Boundary terms in a cluster bound for the spinless t–V model on a chain with four-rings and three sites per cell at n = 1/6

Spinless fermions move on an infinite one-dimensional lattice with sites A, B and C in each cell. Each cell's bonds, with the far end's cell offset in brackets, are of four types:
  α: A–C
  β: B–C
  γ: A–A(1)
  δ: C–C(1)
Coordination numbers are 3 for A, 1 for B, and 4 for C.

  H = Σ_bonds [−t T_ij + V n_i n_j],

with T_ij = c†_i c_j + h.c. and n_i = c†_i c_i. Here t = 1 and V = 4. There are n = 1/6 fermions per site, or 1/2 per cell, and e is the ground-state energy per site.

Take the cluster A0 A1 C1 A2 B2 C2 A3 C3 A4, with sites numbered 1 to 9 in that order. Sites are named by position, so B1 is site B of cell 1. Which equalities between the means of equivalent operators raise its lower bound on e most, once the weights of H's own terms are optimized?

Bounds are rounded outwards (lower ones down, upper ones up). Gaps and percentages come from the printed numbers.

Averaging a ground state over the lattice's symmetries keeps its energy and gives equivalent terms equal means. So if a cluster operator h has the same total coefficient, for each type of term, as one cell of H − μ Σ n_i, then 3e − 0.5μ = ⟨h⟩, which is at least the lowest level λ of h over all sectors of particle number. Each bound has its own best μ, and a cluster's means refer to a mixture of the lowest states of h with the right density. The cluster has the bonds α 23 46 78, β 56, γ 12 24 47 79, δ 36 68. Equal weights give
  h = −(1/3)(T_23 + T_46 + T_78) − T_56 − 0.25(T_12 + T_24 + T_47 + T_79) − 0.5(T_36 + T_68) + (4/3)(n_2 n_3 + n_4 n_6 + n_7 n_8) + 4 n_5 n_6 + (n_1 n_2 + n_2 n_4 + n_4 n_7 + n_7 n_9) + 2(n_3 n_6 + n_6 n_8) − μ[0.2(n_1 + n_2 + n_4 + n_7 + n_9) + n_5 + (1/3)(n_3 + n_6 + n_8)],
and e ≥ −0.45954 at μ ≈ −1.22. The largest sector has 126 states. Some of the means that should agree are (uncertified)
  T_23 0.250, T_46 0.383;
  T_12 0.274, T_24 0.127;
  n_1 0.122, n_2 0.179, n_4 0.086;
  n_3 0.142, n_6 0.448.
The optimized weights, at μ = −0.74, round to
  h = −0.55(T_23 + T_78)/2 − 0.45 T_46 − T_56 − 0.07(T_12 + T_79)/2 − 0.93(T_24 + T_47)/2 − (T_36 + T_68)/2 + 3.13(n_2 n_3 + n_7 n_8)/2 + 0.87 n_4 n_6 + 4 n_5 n_6 + 1.3(n_1 n_2 + n_7 n_9)/2 + 2.7(n_2 n_4 + n_4 n_7)/2 + 4(n_3 n_6 + n_6 n_8)/2 − 0.01(n_1 + n_9)/2 + 0.41(n_2 + n_7)/2 + 0.34 n_4 + 0.74 n_5 − 0.07(n_3 + n_8)/2 + 0.81 n_6.
With 0, 1, 2, … fermions the lowest levels are about 0.00, −0.889, −0.890, −0.878, −0.61, −0.22, 0.47, 4.07, 8.24, 18.22. The proved minimum gives e ≥ [−0.89024 − 0.74 × 0.5]/3 = −0.42008. A separate certificate, not shown, has less rounded coefficients, and its own minimum over all particle numbers gives −0.41998.

Upper bounds come from trial states. Uncorrelated sites, filled at random, have energy 4/27. A Hartree–Fock state in a doubled cell (densities that differ by up to 0.16 on equivalent sites) gives e ≤ −0.34773. Matrix-product states of bond dimension 16, 40 and 100 give e ≤ −0.37000, −0.37029 and −0.37033. A gap is the distance from a lower bound to −0.37033, relative to the energy 4/27 + 0.37033 ≈ 0.51848 gained over the uncorrelated sites.

If operators F and G are equivalent in the lattice, a multiple of F − G may be added to h, and the best one forces ⟨F⟩ = ⟨G⟩. Below, operators are averaged over the permutations generated by (1 9)(2 7)(3 8). For the five types of operator whose means disagree most, among simple ones on up to three orbitals, imposing just the most violated relation gives
  T_34 − T_13, with mean 0.085: e ≥ −0.41599;
  T_28 − T_16, with mean 0.064: e ≥ −0.41753;
  n_6 T_17 − n_3 T_17, with mean 0.008: e ≥ −0.41978;
  n_2 n_8 − n_1 n_6, with mean 0.007: e ≥ −0.41957;
  n_2 T_78 − n_1 T_46, with mean 0.005: e ≥ −0.41990.
Each step below makes such trials and keeps the best, reoptimizing all coefficients. An arrow is a translation, and ~ another symmetry.
step | F | G | their sites | ⟨F⟩, ⟨G⟩ before | both after | lower bound | its rise as a share of the starting gap
1 | T_34 | T_13 | C1 A2 ~ A0 C1 | 0.310, 0.225 | 0.297 | −0.41599 | 8.0%
2 | T_34 | T_26 | C1 A2 ~ A1 C2 | 0.297, 0.281 | 0.288 | −0.41482 | 2.4%
3 | n_2 n_8 | n_1 n_6 | A1 C3 → A0 C2 | 0.054, 0.045 | 0.046 | −0.41438 | 0.9%
4 | T_28 | T_16 | A1 C3 → A0 C2 | 0.083, 0.077 | 0.082 | −0.41412 | 0.5%
5 | n_3 T_16 | n_6 T_28 | C1 A0 C2 → C2 A1 C3 | −0.021, −0.026 | −0.025 | −0.41391 | 0.4%

Optimizing the weights of H's terms imposes 7 relations and gives −0.41998. Whole families add to that:
family | more relations | lower bound | share of that gap closed
+ T_ij | 4 | −0.41445 | 11%
+ n_k T_ij | 30 | −0.41896 | 2.1%
+ n_i n_j | 4 | −0.41915 | 1.7%
+ the families on up to two orbitals together | 8 | −0.41400 | 12%
+ the families on up to three orbitals together | 48 | −0.41380 | 12%
The single families' largest mismatches at the optimized weights are T_34 0.310 against T_13 0.225; n_6 T_17 −0.057 against n_3 T_17 −0.065; n_2 n_8 0.052 against n_1 n_6 0.045.
The family n_k n_i n_j, with ten relations, gains next to nothing alone and has no row. The last row took 0.7 s from a warm start, and the five chosen relations reach 98% of its gain over their starting point.

The gap 0.04347 of the best bound splits among the terms of H by the difference of their uncertified means:
term | coefficient per site | mean in the bound | in the best trial state | part of the gap
T_ij on α bonds | −1/3 | 0.3824 | 0.3901 | −0.003
n_i n_j on α bonds | 4/3 | 0.0000 | 0.0002 | 0.0003
T_ij on β bonds | −1/3 | 0.3083 | 0.2565 | 0.017
n_i n_j on β bonds | 4/3 | 0.0000 | 0.0005 | 0.001
T_ij on γ bonds | −1/3 | 0.2374 | 0.2440 | −0.002
n_i n_j on γ bonds | 4/3 | 0.0034 | 0.0057 | 0.003
T_ij on δ bonds | −1/3 | 0.3669 | 0.2981 | 0.023
n_i n_j on δ bonds | 4/3 | 0.0100 | 0.0131 | 0.004

Result: −0.41380 ≤ e ≤ −0.37033, a gap of 8.4%. The lower bound comes from adding the families on up to three orbitals together, by a separate certificate that is not shown. The best mean-field energy found, −0.34773, is too high by 0.02260 to 0.06607.